The lowest band of a two-dimensional electron in a stepped magnetic field

H = −∂²/∂x² + (−i∂/∂y − A(x))² + V(x) acts in the continuum plane. The field B = A′ is 2 for x < 0, 0.5 for 0 < x < 1.5, 0.5 for 1.5 < x < 2.5 and 1 for x > 2.5, and A(0) = 0. V is 0.5 for 0 < x < 1.5 and −0.5 for 1.5 < x < 2.5, and otherwise 0. Enclose E, the bottom of the spectrum.

Bounds are rounded outwards (lower ones down, upper ones up), and the least values of G and the parabolas' minima are rounded down. Gaps come from the printed numbers.

Here A = 2x, ½x, ½x and x − 1.25 in turn. For ψ = e^(iky)f(x), the potential for f is (A − k)² + V, with lowest level E(k). The commutator of the two velocities gives H ≥ B + V ≥ 0. Keeping some kinetic energy, H ≥ −0.4375∂²/∂x² + 0.75B + V, a potential with steps 1.5, 0.875, −0.125 and 0.75 whose spectrum starts above 0.513.

From above, take f = 9 + 16x − 4x² on −0.5 < x < 4.5, and 0 elsewhere.
x | ∫f² | ∫f′² | ∫Af² | ∫A²f²
−0.5 to 0 | 214/15 | 488/3 | −221/60 | 158/105
0 to 1.5 | 2574/5 | 168 | 19359/80 | 37179/280
1.5 to 2.5 | 9128/15 | 16/3 | 9128/15 | 130397/210
2.5 to 4.5 | 7936/15 | 992/3 | 4864/5 | 197488/105
The best k is ⟨A⟩ ≈ 1.0918, with energy 0.4000 + 1.5816 − 1.1920 − 0.0281 (the last from V), so E ≤ 0.762.

At k = 1.1, for any continuous F, expanding ∫(f′ + Ff)² ≥ 0 bounds E(k) by the least of G = F′ − F² + (A − 1.1)² + V.
x | F | G | least
below 0 | −1.52 + 1.6x | 0.4996 + 0.464x + 1.44x² | 0.462
0 to 0.25 | −1.52 + 1.08x | 0.4796 + 2.1832x − 0.9164x² | 0.479
0.25 to 0.5 | −1.4 + 0.6x | 0.35 + 0.58x − 0.11x² | 0.488
0.5 to 0.75 | −1.34 + 0.48x | 0.3944 + 0.1864x + 0.0196x² | 0.492
0.75 to 1 | −1.28 + 0.4x | 0.4716 − 0.076x + 0.09x² | 0.465
1 to 1.25 | −1.28 + 0.4x | 0.4716 − 0.076x + 0.09x² | 0.485
1.25 to 1.5 | −1.23 + 0.36x | 0.5571 − 0.2144x + 0.1204x² | 0.477
1.5 to 1.75 | −2.67 + 1.32x | −5.0989 + 5.9488x − 1.4924x² | 0.466
1.75 to 2 | −2.18 + 1.04x | −3.0024 + 3.4344x − 0.8316x² | 0.461
2 to 2.25 | −2.1 + x | −2.7 + 3.1x − 0.75x² | 0.478
2.25 to 2.5 | −2.46 + 1.16x | −4.1816 + 4.6072x − 1.0956x² | 0.488
2.5 to 2.75 | −1.26 + 0.68x | 4.6149 − 2.9864x + 0.5376x² | 0.467
2.75 to 3 | −1.26 + 0.68x | 4.6149 − 2.9864x + 0.5376x² | 0.467
3 to 3.25 | −1.26 + 0.68x | 4.6149 − 2.9864x + 0.5376x² | 0.494
3.25 to 3.5 | −0.87 + 0.56x | 5.3256 − 3.7256x + 0.6864x² | 0.467
above 3.5 | −2.41 + x | 0.7144 + 0.12x | 1.134
So E(1.1) ≥ 0.461, against an uncertified estimate of 0.546. That is weaker than the commutator bound.

Outside −4 ≤ k ≤ 5.25, |A − k| ≥ 4 for 0 ≤ x ≤ 2.5. Any zero of A − k then has 2.5 magnetic lengths of uniform field on each side. Cut out with Neumann ends, that oscillator starts above 0.98|B|, and the potential is higher everywhere else, so E(k) ≥ 0.98. In between, E(k) − k² is a minimum of functions linear in k, so it's concave and lies above its chords. Fine step potentials bound E(k) at each node:
k | E(k) ≥ | parabola below E back to the last node (rounded) | its minimum
−4 | 1.999 | – | –
−2.5 | 1.992 | k² + 6.495333k + 11.980333 | 1.432 at −3.25
−1 | 1.757 | k² + 3.3433k + 4.1003 | 1.305 at −1.67
0.3 | 0.841 | k² − 0.0046k + 0.7524 | 0.752 at 0.002
0.9 | 0.562 | k² − 1.6650k + 1.2505 | 0.557 at 0.83
1 | 0.549 | k² − 2.0300k + 1.5790 | 0.549 at 1
1.12 | 0.546 | k² − 2.1450k + 1.6940 | 0.543 at 1.07
1.3 | 0.566 | k² − 2.3089k + 1.8776 | 0.544 at 1.15
1.9 | 0.771 | k² − 2.8583k + 2.5918 | 0.549 at 1.43
3 | 0.991 | k² − 4.7000k + 6.0910 | 0.568 at 2.35
4.1 | 0.999 | k² − 7.0927k + 13.2692 | 0.692 at 3.55
5.25 | 0.999 | k² − 9.3500k + 22.5240 | 0.668 at 4.68
The weakest stretch, 1 to 1.12, gives E ≥ 0.543.

Finite elements at k = 1.087 give E ≤ 0.545791. Adding nodes where the bound is weakest, with each E(k) bounded to five places:
nodes | weakest k | lower | gap/max abs(B) | seconds
2 | 0.68 | −20 | 10 | 0.9
4 | 3.07 | −3.8 | 2.2 | 2
7 | 1.89 | −0.25 | 0.40 | 3
11 | 1.12 | 0.534 | 0.0059 | 4
15 | 1.10 | 0.545705 | 4.3e-5 | 6
With 15 nodes, the parabolas stay above the unrounded upper bound outside [1.07, 1.12], so any minimizing k lies there.

At k = 1.087, ⟨x⟩ ≈ 2.05, ⟨(A − k)²⟩ ≈ 0.241 and E″ ≈ 0.94, and the regions hold 0.0049, 0.2153, 0.5061 and 0.2737 of the state (uncertified). The band dips at least 0.454 below the bulk Landau level 1.